Two-electron density-matrix bounds for isocyanoethylene (H₂CCHNC), (10e, 9o)

The model geometry is planar Cs, with these bond lengths in Å: C1–C2 1.33; C2–N 1.37; C3–N 1.18; C1–H1 1.09; C1–H2 1.09; C2–H3 1.10. Angles: C2–N–C3 180°, N–C2–C1 125°, H3–C2–C1 122°, H1–C1–C2 121°, H2–C1–C2 120°. Dihedral: N–C2–C1–H1 0°. H is the Coulomb Hamiltonian of 10 electrons in the 9 natural orbitals of a ¹A′ CASSCF/cc-pVDZ solution, with 9 inner orbitals (9 a′) kept full. This finite model is defined by its integrals in double precision, and its lower bounds say nothing about the continuum.

Orbitals (Cs labels; main atomic weights):
1 (a′): on C3; C3 2s 64%, C3 2p 29%
2 (a′): σ(C1–C2); C1 2p 36%, C2 2p 34%
3 (a″): π(C–N); N 2p 60%, C3 2p 22%
4 (a′): in-plane π(C3–N); N 2p 66%, C3 2p 32%
5 (a″): π(C1–C2); C1 2p 45%, C2 2p 36%
6 (a″): π*(C1–C2); C1 2p 43%, C2 2p 31%
7 (a′): in-plane π*(C3–N); C3 2p 66%, N 2p 31%
8 (a″): π*(C–N); C3 2p 45%, N 2p 30%
9 (a′): σ*(C1–C2); C2 2s 26%, C1 2p 26%, C1 2s 23%

The determinant Φ with occupations |222220000⟩ lies at −169.7474 hartree. E is H's lowest singlet eigenvalue, in millihartree (mEh) from there, and −E will be called the correlation energy. How closely does each positivity condition bound E, and what does it forbid?

Energy bounds are rounded outwards (lower ones down, upper ones up). The gaps and percentages that follow come from the printed numbers, and are rounded down where marked ≥.

⟨H⟩ is linear in the one- and two-electron density matrices (the moments), so its minimum under conditions that every state obeys is a lower bound, here certified in interval arithmetic. The minimizing moments are called the optimum. With annihilators a, occupations n = a†a and their total N, ⟨B†B⟩ ≥ 0 for any linear combination B of monomials aa (D), a†a† (Q) or a†a (G). For aaa (T1) or a†aa (T2), the three-electron terms cancel in ⟨B†B + BB†⟩ ≥ 0. The moments are spin-invariant, and obey the sum rules ⟨X(N − 10)⟩ = ⟨XS_z⟩ = 0 for X = 1 or a†a. So the 10 electrons form 15 singlet and 30 triplet pairs, and the 8 holes 10 and 18. The 906 distinct moments fill blocks of these sizes.
operators | A′ | A″
D, Q, spin 0 | 25 | 20
D, Q, spin 1 | 16 | 20
G, spin 0 | 41 | 40
G, spin 1 | 41 | 40
T1, spin 1/2 | 120 | 120
T1, spin 3/2 | 40 | 44
T2, spin 1/2 | 365 | 364
T2, spin 3/2 | 160 | 164

H couples Φ by V = 102 mEh to a function with occupations |222202000⟩ that lies Δ = 611 above it, so those two alone reach about Δ/2 − √(V² + Δ²/4) = −17. Full CI (2,676 ¹A′ functions) gives a state Ψ with the leading weights |222220000⟩ 0.901, |222202000⟩ 0.021, |222020200⟩ 0.013, |221120110⟩ 0.011, |221211010⟩ 0.0075, |212211001⟩ 0.0056 and occupations 1.986, 1.983, 1.954, 1.949, 1.922, 0.078, 0.058, 0.053, 0.017. Ψ proves E ≤ −132.542 and is numerically exact, so a lower bound's gap to that is its own slack. Among cheaper upper bounds, CISD (121 functions) gives −122.0, CISDT (541 functions) gives −124.3 and CISDTQ (1,395 functions) gives −132.18.

In the ladder, Pauli caps each spin orbital at one electron. An eigenvalue is the least value of a condition's mean square over B with coefficients of norm 1, and the last column has those below −10⁻⁵ of the next two conditions, at each optimum.
conditions | E ≥ | gap | gap over −E | seconds | eigenvalues
D | −7721 | 7588.458 | 5725% | 0.5 | Q −4.0, G −20
D+Pauli | −5339 | 5206.458 | 3928% | 0.4 | Q −1.0, G −6.8
DQ | −1592 | 1459.458 | 1101% | 0.5 | G −2.9, T1 −0.50
DG | −161.8 | 29.258 | 22% | 0.7 | Q −0.049, T1 −0.047
DQG | −144.73 | 12.188 | 9.2% | 0.8 | T1 −0.011, T2 −0.018
DQG+T1 | −137.56 | 5.018 | 3.8% | 1.9 | T2 −0.0048
DQG+T2 | −133.332 | 0.790 | 0.60% | 17 | –
DQG+T1+T2 | −133.332 | 0.790 | 0.60% | 20 | –

D alone lets orbital 2 [σ(C1–C2)] hold 4.97 electrons, and Pauli closes 31% of the D gap.

The D+Pauli optimum violates Q, for example on orbital 2 [σ(C1–C2)]. For B = a†₂↑a†₂↓, B†B = (1−n₂↑)(1−n₂↓) = 1 − n₂↑ − n₂↓ + n₂↑n₂↓ has the mean 0.003 in Ψ, but −0.888 in that optimum. In all, Q closes 72% of the D+Pauli gap. Imposing this inequality alone gives E ≥ −5170, or 4.5% of the gain from Q.

The DQ optimum violates G, for example on orbitals 2 [σ(C1–C2)], 7 [in-plane π*(C3–N)] and 9 [σ*(C1–C2)]. Take B₁ = a†₉↑a₇↓ and B₂ = a†₂↑a₇↓.
rounded mean of | Ψ | DQ
B₁†B₁ = n₇↓(1−n₉↑) = n₇↓ − n₇↓n₉↑ | 0.029 | −0.223
B₂†B₂ = (1−n₂↑)n₇↓ = n₇↓ − n₂↑n₇↓ | 0.000 | −0.282
B₁†B₂ = −n₇↓a†₂↑a₉↑ | 0.000 | −0.735
The last column's −0.282 for B₂ is already impossible, and the cross term makes it worse. For B = B₁ + B₂, ⟨B†B⟩ = −0.223 − 0.282 − 2×0.735 = −1.975, against 0.029 in Ψ. In all, G closes 99.2% of the DQ gap. Imposing this 2×2 block alone gives E ≥ −1584, or 0.6% of the gain from G. All of G on these 3 orbitals gives E ≥ −1575, or 1.2% of that gain.

The DG optimum violates Q, for example on orbitals 4 [in-plane π(C3–N)] and 7 [in-plane π*(C3–N)]. Take B₁ = a†₇↑a†₇↓ and B₂ = a†₄↑a†₄↓.
rounded mean of | Ψ | DG
B₁†B₁ = (1−n₇↑)(1−n₇↓) = 1 − n₇↑ − n₇↓ + n₇↑n₇↓ | 0.960 | 0.953
B₂†B₂ = (1−n₄↑)(1−n₄↓) = 1 − n₄↑ − n₄↓ + n₄↑n₄↓ | 0.015 | 0.015
B₁†B₂ = a₇↓a₇↑a†₄↑a†₄↓ = a†₄↑a†₄↓a₇↓a₇↑ | −0.116 | −0.146
In the last column the cross term's size exceeds the Cauchy–Schwarz limit √(0.953×0.015) = 0.120. For B = B₁ + 5B₂, ⟨B†B⟩ = 0.953 + 25×0.015 − 10×0.146 = −0.132, against 0.175 in Ψ. In all, Q closes 58% of the DG gap. Imposing this 2×2 block alone gains next to nothing. All of Q on these 2 orbitals gives E ≥ −161.3, or 2.9% of the gain from Q.

The DQG optimum violates T1, for example on orbitals 1 [on C3], 4 [in-plane π(C3–N)] and 7 [in-plane π*(C3–N)]. Take B₁ = a₄↓a₄↑a₁↑ and B₂ = a₇↓a₇↑a₁↑ (braces are anticommutators).
rounded mean of | Ψ | DQG
{B₁†, B₁} = n₁↑n₄↑n₄↓ + (1−n₁↑)(1−n₄↑)(1−n₄↓) = 1 − n₁↑ − n₄↑ − n₄↓ + n₁↑n₄↑ + n₁↑n₄↓ + n₄↑n₄↓ | 0.9569 | 0.9598
{B₂†, B₂} = n₁↑n₇↑n₇↓ + (1−n₁↑)(1−n₇↑)(1−n₇↓) | 0.0185 | 0.0126
{B₁†, B₂} = [n₁↑ + (1−n₁↑)]a†₄↑a†₄↓a₇↓a₇↑ = a†₄↑a†₄↓a₇↓a₇↑ | −0.1160 | −0.1257
In the last column the cross term's size exceeds the Cauchy–Schwarz limit √(0.9598×0.0126) = 0.1100. For B = B₁ + 6B₂, ⟨B†B + BB†⟩ = 0.9598 + 36×0.0126 − 12×0.1257 = −0.0950, against 0.2309 in Ψ. In all, T1 closes 59% of the DQG gap. Imposing this 2×2 block alone gives E ≥ −144.68, or 0.7% of the gain from T1. All of T1 on these 3 orbitals gives E ≥ −144.45, or 3.9% of that gain.

The DQG optimum violates T2, for example on orbitals 1 [on C3], 4 [in-plane π(C3–N)] and 7 [in-plane π*(C3–N)]. Take B₁ = a†₇↓a₄↑a₁↑ and B₂ = a†₄↓a₇↑a₁↑.
rounded mean of | Ψ | DQG
{B₁†, B₁} = n₁↑n₄↑(1−n₇↓) + (1−n₁↑)(1−n₄↑)n₇↓ = n₇↓ + n₁↑n₄↑ − n₁↑n₇↓ − n₄↑n₇↓ | 0.957 | 0.964
{B₂†, B₂} = n₁↑(1−n₄↓)n₇↑ + (1−n₁↑)n₄↓(1−n₇↑) | 0.019 | 0.013
{B₁†, B₂} = −[n₁↑ + (1−n₁↑)]a†₄↑a†₄↓a₇↓a₇↑ = −a†₄↑a†₄↓a₇↓a₇↑ | 0.116 | 0.126
In the last column the cross term's size exceeds the Cauchy–Schwarz limit √(0.964×0.013) = 0.112. For B = B₁ − 7B₂, ⟨B†B + BB†⟩ = 0.964 + 49×0.013 − 14×0.126 = −0.163, against 0.264 in Ψ. In all, T2 closes 94% of the DQG gap. Imposing this 2×2 block alone gives E ≥ −144.70, or 0.3% of the gain from T2. All of T2 on these 3 orbitals gives E ≥ −144.59, or 1.2% of that gain.

The DQG+T1 optimum violates T2, for example on orbitals 3 [π(C–N)], 4 [in-plane π(C3–N)], 5 [π(C1–C2)] and 7 [in-plane π*(C3–N)]. Take B₁ = a†₃↓a₄↑a₃↑, B₂ = a†₅↓a₅↑a₄↑ and B₃ = a†₇↓a₇↑a₄↑.
rounded mean of | Ψ | DQG+T1
{B₁†, B₁} = n₃↑(1−n₃↓)n₄↑ + (1−n₃↑)n₃↓(1−n₄↑) = n₃↓ − n₃↑n₃↓ + n₃↑n₄↑ − n₃↓n₄↑ | 0.01127 | 0.01162
{B₂†, B₂} = n₄↑n₅↑(1−n₅↓) + (1−n₄↑)(1−n₅↑)n₅↓ | 0.01093 | 0.01046
{B₃†, B₃} = n₄↑n₇↑(1−n₇↓) + (1−n₄↑)(1−n₇↑)n₇↓ | 0.00115 | 0.00059
{B₁†, B₂} = −[n₄↑ + (1−n₄↑)]a†₃↑a†₅↓a₅↑a₃↓ = −a†₃↑a†₅↓a₅↑a₃↓ | 0.00460 | 0.00366
{B₁†, B₃} = −[n₄↑ + (1−n₄↑)]a†₃↑a†₇↓a₇↑a₃↓ = −a†₃↑a†₇↓a₇↑a₃↓ | −0.00190 | −0.00251
{B₂†, B₃} = [n₄↑ + (1−n₄↑)]a†₅↑a†₇↓a₇↑a₅↓ = a†₅↑a†₇↓a₇↑a₅↓ | 0.00061 | 0.00101
For B = B₁ − B₂ + 4B₃, the last column gives ⟨B†B + BB†⟩ = 0.01162 + 0.01046 + 16×0.00059 − 2×0.00366 − 8×0.00251 − 8×0.00101 = −0.00396, against 0.01132 in Ψ. In all, T2 closes 84% of the DQG+T1 gap. Imposing this 3×3 block alone gains next to nothing. All of T2 on these 4 orbitals gives E ≥ −137.53, or 0.7% of the gain from T2.

The optima's moments, here and above, are uncertified. In this selection, n with no arrow counts both spins, and S is an orbital's spin.
rounded mean of | Ψ | DQG+T1+T2 | DQG+T1 | DQG | DQ
n₁ | 1.986 | 1.985 | 1.983 | 1.976 | 1.061
n₂ | 1.983 | 1.983 | 1.982 | 1.981 | 1.007
n₃ | 1.954 | 1.953 | 1.951 | 1.948 | 1.095
n₄ | 1.949 | 1.947 | 1.944 | 1.941 | 1.823
n₅ | 1.922 | 1.921 | 1.917 | 1.911 | 1.014
n₆ | 0.078 | 0.079 | 0.087 | 0.103 | 1.003
n₇ | 0.058 | 0.060 | 0.063 | 0.064 | 1.000
n₈ | 0.053 | 0.054 | 0.056 | 0.059 | 0.996
n₉ | 0.017 | 0.017 | 0.018 | 0.018 | 1.000
a†₆↑a†₆↓a₅↓a₅↑ | −0.144 | −0.144 | −0.149 | −0.166 | 0.024
a†₇↑a†₇↓a₄↓a₄↑ | −0.116 | −0.118 | −0.121 | −0.126 | −0.002
a†₈↑a†₈↓a₃↓a₃↑ | −0.073 | −0.074 | −0.080 | −0.103 | 0.030
S₄·S₇ | −0.014 | −0.014 | −0.016 | −0.014 | −0.004
S₆·S₈ | −0.010 | −0.010 | −0.008 | −0.007 | −0.035

So −133.332 ≤ E ≤ −132.542. CISD provably holds at least 122.0/144.73 ≥ 84.2% of the correlation energy by DQG, and 122.0/133.332 ≥ 91.5% by DQG+T1+T2.